Choosing moments to bound the energy of a seven-site cluster with 10 bonds in the Hubbard model

The seven sites have one orbital each, and the 10 bonds are 1–2–3–4–5–6, 1–3, 1–5, 1–7, 2–5 and 3–6. The Hamiltonian is H = −Σ tᵢⱼhᵢⱼ + U Σ nᵢ↑nᵢ↓, where hᵢⱼ = Σσ (c†ᵢσ cⱼσ + h.c.) hops along a bond. The hopping tᵢⱼ is 2 on 1–7, and 1 on the other bonds, with U = 4.

E₀ is the lowest energy of this finite lattice model with five electrons. Which of nine families of constraints raise a lower bound on it most cheaply?

Bounds are rounded outwards (lower ones down, upper ones up). Unless stated otherwise, gaps and percentages come from the printed numbers.

The one-electron levels are −3.434, −1.426, 0 (three times), 2 and 2.860, so five free electrons leave an open shell, with one in the three orbitals at 0, at a total of −9.72. With the interaction, the best determinant found gives E₀ ≤ −6.7503, and a Lanczos vector of spin 1/2 over 735 determinants gives E₀ ≤ −7.3526. Their difference, 0.6023, serves as the correlation energy.

A ground state chosen with total Sᶻ = ½ makes the matrix ⟨A†B⟩ positive semidefinite for A, B in any list of operators, and has ⟨A†(Σnᵢ − 5)⟩ = ⟨A†(Sᶻ − ½)⟩ = 0, so the least ⟨H⟩ under these conditions is a lower bound. The first list has 1, cᵢσ, nᵢ, nᵢ↑nᵢ↓, cᵢ↑cᵢ↓, the spins Sᵢ and their adjoints. Operators that lead to an impossible sector are set to annihilate the state. Averaging over the four permutations of the sites that preserve H leaves 165 unknown moments, and the bound is −9.7191, which up to rounding is no better than dropping the interaction. No state has the optimal moments found. They make site 1 empty, single and double with probabilities p₀ = 0.037, p₁ = 0.963 and p₂ = 0.000, for which Cauchy–Schwarz limits √(⟨h₁₂⟩² + ⟨h₁₃⟩² + ⟨h₁₅⟩² + ⟨h₁₇⟩²) to √(8p₁)(√p₀ + √p₂) = 0.53, yet they have √(0.734² + 0.418² + 0.418² + 1.751²) = 1.99.

At site 2 the equations of motion are
  [c₂↑, H] = −c₁↑ − c₃↑ − c₅↑ + 4n₂↓c₂↑,
  [n₂↓c₂↑, H] = 4n₂↓c₂↑ − (n₂↓c₁↑ − S⁻₂c₁↓ + c†₁↓c₂↑c₂↓) − (n₂↓c₃↑ − S⁻₂c₃↓ + c†₃↓c₂↑c₂↓) − (n₂↓c₅↑ − S⁻₂c₅↓ + c†₅↓c₂↑c₂↓).
They suggest some of these nine candidates, each taken together with adjoints, spin-rotated images and i ↔ j:
- Hubbard operators: nᵢ↓cᵢ↑ on the 7 sites
- bond hops: c†ᵢσ cⱼσ′ on the 10 bonds
- bond pairs: cᵢσ cⱼσ′ on the 10 bonds
- spin-dressed electrons: Sᶻᵢcⱼ↑ + S⁻ᵢcⱼ↓ on the 10 bonds
- pair-dressed holes: c†ⱼ↓cᵢ↑cᵢ↓ on the 10 bonds
- electron triples: cᵢ↑cᵢ↓cⱼ↑ on the 10 bonds
- exchange operators: Sᵢ·Sⱼ on the 10 bonds
- distant spin dressings: Sᶻᵢcₖ↑ + S⁻ᵢcₖ↓ on the 9 pairs i, k two bonds apart
- three-site density matrices: ρ ⪰ 0 on the 19 connected triples

Each round tries every candidate left. The table gives the share of the remaining gap that it closes, and in brackets the moments that it adds. Of those that close at least 2% and a third of the round's largest share, the best per added moment is kept. A row ends when its family is kept. We stop after six rounds. Figures for sets whose bounds aren't printed use unrounded values.

candidate | round 1 | round 2 | round 3 | round 4 | round 5 | round 6
Hubbard operators | 72% (68)
bond hops | 51% (300) | 9% (280) | 3% (209) | 6% (169) | 5% (82) | 7% (82)
bond pairs | 19% (161) | 0.3% (141) | 0% (112) | 0% (112) | 1% (49) | 3% (49)
spin-dressed electrons | 0% (245) | 51% (285)
pair-dressed holes | 46% (198) | 11% (254) | 9% (373) | 12% (471) | 25% (289)
electron triples | 0% (206) | 0% (186) | 0.2% (164) | 0.2% (164) | 0.3% (54) | 3% (38)
exchange operators | 0% (72) | 0% (72) | 0% (66) | 0.4% (38) | 1% (15) | 1% (15)
distant spin dressings | 0% (228) | 47% (263) | 62% (441)
three-site density matrices | 62% (1271) | 49% (1209) | 30% (1010) | 28% (926)

round | added | moments | largest block | seconds for the kept set | E₀ ≥ | gap/correlation energy
1 | Hubbard operators | 233 | 14 | 0.09 | −8.0126 | 110%
2 | spin-dressed electrons | 518 | 20 | 0.3 | −7.6785 | 54%
3 | distant spin dressings | 959 | 30 | 1.4 | −7.4765 | 21%
4 | three-site density matrices | 1885 | 30 | 5.0 | −7.4422 | 15%
5 | pair-dressed holes | 2174 | 40 | 7.1 | −7.4200 | 11%
6 | bond hops | 2256 | 40 | 10 | −7.4153 | 10%

The spin-dressed electrons work together with the Hubbard operators: they raise the bound by under 0.001 in round 1, but by 0.3341 in round 2. Once the Hubbard operators are in, the gain from three-site density matrices falls from 1.461 to 0.323. Leaving one family out of the final set multiplies its gap by 4.9 (Hubbard operators), 2.2 (spin-dressed electrons), 2.9 (distant spin dressings), 1.48 (three-site density matrices), 1.36 (pair-dressed holes) and 1.07 (bond hops).

Here are some uncertified moments of the optima found, beside the symmetry-averaged trial state's. Spin correlations are left out where the energy needn't fix them yet.

moment | round 1 | round 2 | round 6 | trial state
⟨n₁⟩ | 0.761 | 0.830 | 0.852 | 0.875
⟨n₂⟩ | 0.597 | 0.521 | 0.520 | 0.468
⟨n₃⟩ | 0.641 | 0.640 | 0.574 | 0.514
⟨n₄⟩ | 0.762 | 0.768 | 0.815 | 0.870
⟨n₇⟩ | 0.837 | 0.833 | 0.849 | 0.890
⟨n₁↑n₁↓⟩ | 0.072 | 0.109 | 0.118 | 0.126
⟨n₂↑n₂↓⟩ | 0.017 | 0.022 | 0.026 | 0.026
⟨n₃↑n₃↓⟩ | 0.024 | 0.029 | 0.030 | 0.026
⟨n₄↑n₄↓⟩ | 0.014 | 0.022 | 0.028 | 0.037
⟨n₇↑n₇↓⟩ | 0.036 | 0.067 | 0.081 | 0.094
⟨h₁₂⟩ | 0.846 | 0.947 | 0.891 | 0.863
⟨h₁₃⟩ | 0.480 | 0.463 | 0.448 | 0.412
⟨h₁₇⟩ | 1.351 | 1.382 | 1.409 | 1.459
⟨h₂₃⟩ | 0.715 | 0.699 | 0.728 | 0.801
⟨h₃₄⟩ | 0.720 | 0.711 | 0.681 | 0.658
⟨S₁·S₂⟩ | – | −0.133 | −0.109 | −0.098
⟨S₁·S₃⟩ | – | −0.033 | −0.028 | −0.019
⟨S₁·S₇⟩ | – | −0.290 | −0.308 | −0.338
⟨S₂·S₃⟩ | – | −0.077 | −0.070 | −0.073
⟨S₃·S₄⟩ | – | −0.063 | −0.067 | −0.073

With the multipliers checked in interval arithmetic, the families kept give −7.4153 ≤ E₀ ≤ −7.3526. For other values of U, here is the bracket with the first list and Hubbard operators, and the share of it that one more family closes.

U | −8 | −2 | 1 | 2 | 8 | 16
E₀ ≤ | −21.292 | −11.873 | −8.924 | −8.283 | −6.344 | −5.612
E₀ ≥ | −22.676 | −12.250 | −9.019 | −8.561 | −7.499 | −7.081
bond hops | 12% | 9% | 7% | 7% | 14% | 18%
bond pairs | 0% | 0% | 0% | 0% | 0.3% | 0.2%
spin-dressed electrons | 15% | 14% | 42% | 43% | 54% | 54%
pair-dressed holes | 25% | 19% | 20% | 13% | 12% | 9%
electron triples | 0% | 0% | 0% | 0% | 0% | 0%
exchange operators | 0% | 0% | 0% | 0% | 0% | 0%
distant spin dressings | 11% | 31% | 60% | 54% | 39% | 27%
three-site density matrices | 59% | 40% | 41% | 45% | 50% | 51%